Bounds along a uniform stretch of Be₃¹⁰⁺ (equilateral triangle)

Two electrons move in the continuum around fixed nuclei: Be(1), Be(2) and Be(3) form an equilateral triangle of side R. In atomic units Ĥ = h₁ + h₂ + 1/r₁₂ + 48/R, with h = −∇²/2 − 4/r_Be(1) − 4/r_Be(2) − 4/r_Be(3), and the last term of Ĥ is the Coulomb energy among the centres. The point group is D3h, with Be(1) at (0.58, 0, 0)R, Be(2) at (−0.29, 0.50, 0)R and Be(3) at (−0.29, −0.50, 0)R. Enclose the lowest singlet and triplet at R = 0.4, 0.8 and 1.25, and the two-electron levels between those sizes.

Bounds are rounded outwards (lower ones down, upper ones up), with a²L rounded down and the tangents' coefficients up. Gaps come from the printed numbers.

Certified lower bounds on the lowest few levels of h are:

R | 1a₁′ | 1e′ | 1a₂″ | 2a₁′
0.4 | −31.447 | −18.301 | −14.127 | −11.474
0.8 | −20.310 | −16.159 | −10.797 | −8.809
1.25 | −15.279 | −14.068 | −8.540 | −8.184

The electrons' repulsion is positive, so filling those levels gives a lower bound, called bare. Bazley's bound restores part of the repulsion, by the Cauchy–Schwarz inequality 1/r₁₂ ≥ (Q r₁₂ Q)⁻¹ on a set Q of orbital pairs. Correlated Gaussians give the upper bound. If that lies below Bazley's bound ρ on the next level of the same symmetry (or a later one, if several are treated together), their residual, weighted by the inverse kinetic energy, gives a third lower bound (Temple and Lehmann). The lowest singlet has no node and so is totally symmetric, while for other spins the lower bounds are taken over every symmetry and Gaussians are tried in the likeliest. The leading configurations' weights are uncertified. These first tables omit the Coulomb energy among the centres, and give in brackets the gap to the upper bound as a share of the trial function's mean electron repulsion W.

R | lowest singlet found | W | bare | Bazley | ρ | best enclosure
0.4 | ¹A₁′ (1a₁′)² over 99% | 3.001 | −62.894 | −59.983 (6.1%) | −41.4 | [−59.7996893, −59.7996787] (0.00035%)
0.8 | ¹A₁′ (1a₁′)² 99% | 1.793 | −40.620 | −38.820 (4.7%) | −30.37 | [−38.7349818, −38.7349575] (0.0014%)
1.25 | ¹A₁′ (1a₁′)² 94%, (1e′)² 5% | 1.093 | −30.558 | −29.360 (4.0%) | −26.272 | [−29.316638, −29.316536] (0.0093%)

R | lowest triplet found | W | bare | Bazley | ρ | best enclosure
0.4 | ³E′ 1a₁′ 1e′ over 99% | 1.909 | −49.748 | −47.845 (2.0%) | −38.74 | [−47.8078101, −47.8077668] (0.0023%)
0.8 | ³E′ 1a₁′ 1e′ over 99% | 1.271 | −36.469 | −35.202 (1.6%) | −27.749 | [−35.181876, −35.181751] (0.0098%)
1.25 | ³E′ 1a₁′ 1e′ over 99% | 0.856 | −29.347 | −28.487 (2.2%) | −22.096 | [−28.468279, −28.468161] (0.014%)

R | triplet − singlet with Bazley's bounds | with the best
0.4 | [11.9546787, 12.1752332] | [11.9918686, 11.9919225]
0.8 | [3.5329575, 3.638249] | [3.5530815, 3.5532308]
1.25 | [0.829536, 0.891839] | [0.848257, 0.848477]

Scaling lengths by R turns R²Ĥ into a kinetic energy plus R times a fixed potential, so for the total energy R²E is concave. At each size a, adding the centres' unrounded energy gives totals L ≤ E ≤ U. Chords of a²L bound R²E from below, and the trial function, of kinetic energy T, gives the tangent a²T + a(U − T)R from above. U is raised by 0.0001, which covers the rounding of T for R ≥ a/2.

a | singlet [L, U] | T | a²L | tangent | halfway to the next size
0.4 | [60.2003, 60.2005] | 24.9311 | 9.6320 | 3.9890 + 14.1078R | E(0.6) ∈ [32.2, 34.4]
0.8 | [21.2650, 21.2652] | 13.5882 | 13.6096 | 8.6965 + 6.1416R | E(1.025) ∈ [13.2, 14.3]
1.25 | [9.0833, 9.0836] | 12.5467 | 14.1926 | 19.6043 − 4.3288R | —

a | triplet [L, U] | T | a²L | tangent | halfway to the next size
0.4 | [72.1921, 72.1924] | 28.6849 | 11.5507 | 4.5896 + 17.4030R | E(0.6) ∈ [38.1, 41.3]
0.8 | [24.8181, 24.8184] | 18.4342 | 15.8835 | 11.7979 + 5.1074R | E(1.025) ∈ [14.9, 16.3]
1.25 | [9.9317, 9.9320] | 15.4637 | 15.5182 | 24.1621 − 6.9146R | —